Choosing moments to bound the energy of a C₁₂H₁₀ hydrocarbon with one square and one pentagon in the Hubbard model

The molecule is C₁₂H₁₀, with the SMILES C=CC1=CC(=C)C1=C1C=CC=C1. Its 12 carbons, numbered in that order, have one π orbital each, and the 13 bonds are 1–2–3–4–5–6, 7–8–9–10–11–12, 3–7, 5–7 and 8–12. The Hamiltonian is H = −t Σ hᵢⱼ + U Σ nᵢ↑nᵢ↓, where hᵢⱼ = Σσ (c†ᵢσ cⱼσ + h.c.) hops along a bond. Here t = 1 and U = 1, so energies are in units of t.

E₀ is the lowest energy of this finite lattice model with 12 π electrons. Which of nine families of constraints raise a lower bound on it most?

Bounds are rounded outwards (lower ones down, upper ones up). Unless stated otherwise, gaps and percentages come from the printed numbers.

The Hückel levels are −2.450, −1.956, −1.286, −0.871, −0.618, −0.456, 0.161, 0.493, 1.271, 1.618, 1.670 and 2.424, so 12 free electrons close a shell below a gap of 0.617, at a total of −15.27. With the interaction, the best determinant found gives E₀ ≤ −12.238, and a Lanczos vector of spin 0 over 853,776 determinants gives E₀ ≤ −12.473. Their difference, 0.235, serves as the correlation energy.

A ground state makes the matrix ⟨A†B⟩ positive semidefinite for A, B in any list of operators, and has ⟨A†(Σnᵢ − 12)⟩ = 0, so the least ⟨H⟩ under these conditions is a lower bound. The first list has 1, cᵢσ, nᵢ, nᵢ↑nᵢ↓, cᵢ↑cᵢ↓, the spins Sᵢ and their adjoints. Averaging over spin rotations and the symmetry (9↔12, 10↔11) leaves 354 unknown moments, and the bound is −15.045. No state has the optimal moments found. They make atom 5 empty, single and double with probabilities p₀ = 0.000, p₁ = 1.000 and p₂ = 0.000, for which Cauchy–Schwarz limits √(⟨h₄₅⟩² + ⟨h₅₆⟩² + ⟨h₅₇⟩²) to √(8p₁)(√p₀ + √p₂) = 0.00, yet they have √(0.824² + 1.681² + 0.663²) = 1.99.

At atom 3 the equations of motion are
  [c₃↑, H] = −c₂↑ − c₄↑ − c₇↑ + n₃↓c₃↑,
  [n₃↓c₃↑, H] = n₃↓c₃↑ − (n₃↓c₂↑ − S⁻₃c₂↓ + c†₂↓c₃↑c₃↓) − (n₃↓c₄↑ − S⁻₃c₄↓ + c†₄↓c₃↑c₃↓) − (n₃↓c₇↑ − S⁻₃c₇↓ + c†₇↓c₃↑c₃↓).
They suggest some of these nine candidates, each taken together with adjoints, spin-rotated images and i ↔ j:
- Hubbard operators: nᵢ↓cᵢ↑ on the 12 atoms
- hops: Σσ c†ᵢσ cⱼσ on the 13 bonds
- singlet pairs: cᵢ↑cⱼ↓ − cᵢ↓cⱼ↑ on the 13 bonds
- spin-dressed electrons: Sᶻᵢcⱼ↑ + S⁻ᵢcⱼ↓ on the 13 bonds
- pair-dressed holes: c†ⱼ↓cᵢ↑cᵢ↓ on the 13 bonds
- electron triples: cᵢ↑cᵢ↓cⱼ↑ on the 13 bonds
- distant hops: c†ᵢσ cₖσ′ on the 16 pairs i, k two bonds apart
- two-site density matrices: ρ ⪰ 0 on the 13 bonds
- stationarity conditions: ⟨[H, A†B]⟩ = 0, true of any eigenstate, for A and B of the form cᵢ↑ or nᵢ↓cᵢ↑

Each round tries every candidate left. The table gives the share of the remaining gap that it closes, and the best is kept. A row ends when its family is kept. We stop after six rounds. Figures for sets whose bounds aren't printed use unrounded values.

candidate | round 1 | round 2 | round 3 | round 4 | round 5 | round 6
Hubbard operators | 92%
hops | 40% | 0% | 0.1% | 11% | 1% | 8%
singlet pairs | 40% | 0% | 0% | 17% | 1% | 1%
spin-dressed electrons | 0% | 58%
pair-dressed holes | 53% | 9% | 11%
electron triples | 0% | 0% | 0% | 20%
distant hops | 3% | 0% | 4% | 12% | 3%
two-site density matrices | 38% | 0% | 1% | 9% | 0.1% | 0.2%
stationarity conditions | 0% | 0.1% | 1% | 9% | 3% | 4%

round | added | moments | largest block | seconds for the kept set | E₀ ≥ | gap/correlation energy
1 | Hubbard operators | 496 | 20 | 0.2 | −12.691 | 93%
2 | spin-dressed electrons | 1052 | 41 | 0.9 | −12.565 | 39%
3 | pair-dressed holes | 1912 | 62 | 3.9 | −12.555 | 35%
4 | electron triples | 2063 | 62 | 4.9 | −12.539 | 28%
5 | distant hops | 2593 | 62 | 8.3 | −12.537 | 27%
6 | hops | 3021 | 66 | 13 | −12.532 | 25%

The spin-dressed electrons work together with the Hubbard operators: they raise the bound by under 0.001 in round 1, but by 0.126 in round 2. Once the Hubbard operators are in, the gain from pair-dressed holes falls from 1.354 to 0.019. Leaving one family out of the final set multiplies its gap by 3.0 (Hubbard operators), 2.3 (spin-dressed electrons), 1.35 (pair-dressed holes), 1.04 (electron triples), 1.12 (distant hops) and 1.08 (hops).

Here are some uncertified moments of the optima found, beside the symmetry-averaged trial state's. Spin correlations are left out where the energy needn't fix them yet.

moment | round 1 | round 2 | round 6 | trial state
⟨n₁⟩ | 0.979 | 0.984 | 0.987 | 0.992
⟨n₂⟩ | 0.988 | 0.996 | 0.997 | 0.999
⟨n₃⟩ | 0.977 | 0.979 | 0.982 | 0.986
⟨n₄⟩ | 0.902 | 0.876 | 0.869 | 0.856
⟨n₅⟩ | 0.985 | 0.995 | 0.996 | 0.997
⟨n₁↑n₁↓⟩ | 0.154 | 0.173 | 0.180 | 0.189
⟨n₂↑n₂↓⟩ | 0.192 | 0.203 | 0.205 | 0.207
⟨n₃↑n₃↓⟩ | 0.179 | 0.194 | 0.201 | 0.211
⟨n₄↑n₄↓⟩ | 0.105 | 0.122 | 0.126 | 0.142
⟨n₅↑n₅↓⟩ | 0.195 | 0.209 | 0.210 | 0.213
⟨h₁₂⟩ | 1.682 | 1.699 | 1.705 | 1.725
⟨h₂₃⟩ | 0.936 | 0.919 | 0.912 | 0.889
⟨h₃₄⟩ | 1.210 | 1.261 | 1.272 | 1.307
⟨h₃₇⟩ | 0.832 | 0.810 | 0.813 | 0.799
⟨h₄₅⟩ | 0.843 | 0.824 | 0.815 | 0.800
⟨S₁·S₂⟩ | – | −0.362 | −0.360 | −0.364
⟨S₂·S₃⟩ | – | −0.118 | −0.102 | −0.091
⟨S₃·S₄⟩ | – | −0.218 | −0.204 | −0.205
⟨S₃·S₇⟩ | – | −0.087 | −0.077 | −0.070

The mean occupations per one-electron orbital, each rounded on its own, are:

level | round 1 | round 2 | round 6 | trial state
−2.450 | 1.995 | 1.993 | 1.992 | 1.991
−1.956 | 1.992 | 1.994 | 1.993 | 1.989
−1.286 | 1.978 | 1.982 | 1.979 | 1.980
−0.871 | 1.943 | 1.955 | 1.960 | 1.973
−0.618 | 1.859 | 1.943 | 1.948 | 1.978
−0.456 | 1.820 | 1.891 | 1.916 | 1.950
0.161 | 0.296 | 0.130 | 0.103 | 0.044
0.493 | 0.078 | 0.057 | 0.053 | 0.041
1.271 | 0.016 | 0.019 | 0.020 | 0.020
1.618 | 0.009 | 0.016 | 0.016 | 0.014
1.670 | 0.008 | 0.014 | 0.015 | 0.013
2.424 | 0.004 | 0.006 | 0.006 | 0.008

With the multipliers checked in interval arithmetic, the families kept give −12.532 ≤ E₀ ≤ −12.473. For other values of U, here is the bracket with the first list and Hubbard operators, and the share of it that one more family closes.

U | 2 | 4 | 8 | 16
E₀ ≤ | −10.170 | −6.974 | −4.011 | −2.101
E₀ ≥ | −10.829 | −8.279 | −5.421 | −3.070
hops | 0% | 0% | 0% | 0%
singlet pairs | 0% | 0% | 0% | 0%
spin-dressed electrons | 58% | 57% | 58% | 62%
pair-dressed holes | 7% | 6% | 5% | 2%
electron triples | 0% | 0% | 0% | 0%
distant hops | 0% | 0% | 0% | 0%
two-site density matrices | 0% | 0% | 0% | 0%
stationarity conditions | 0.1% | 0% | 0% | 0%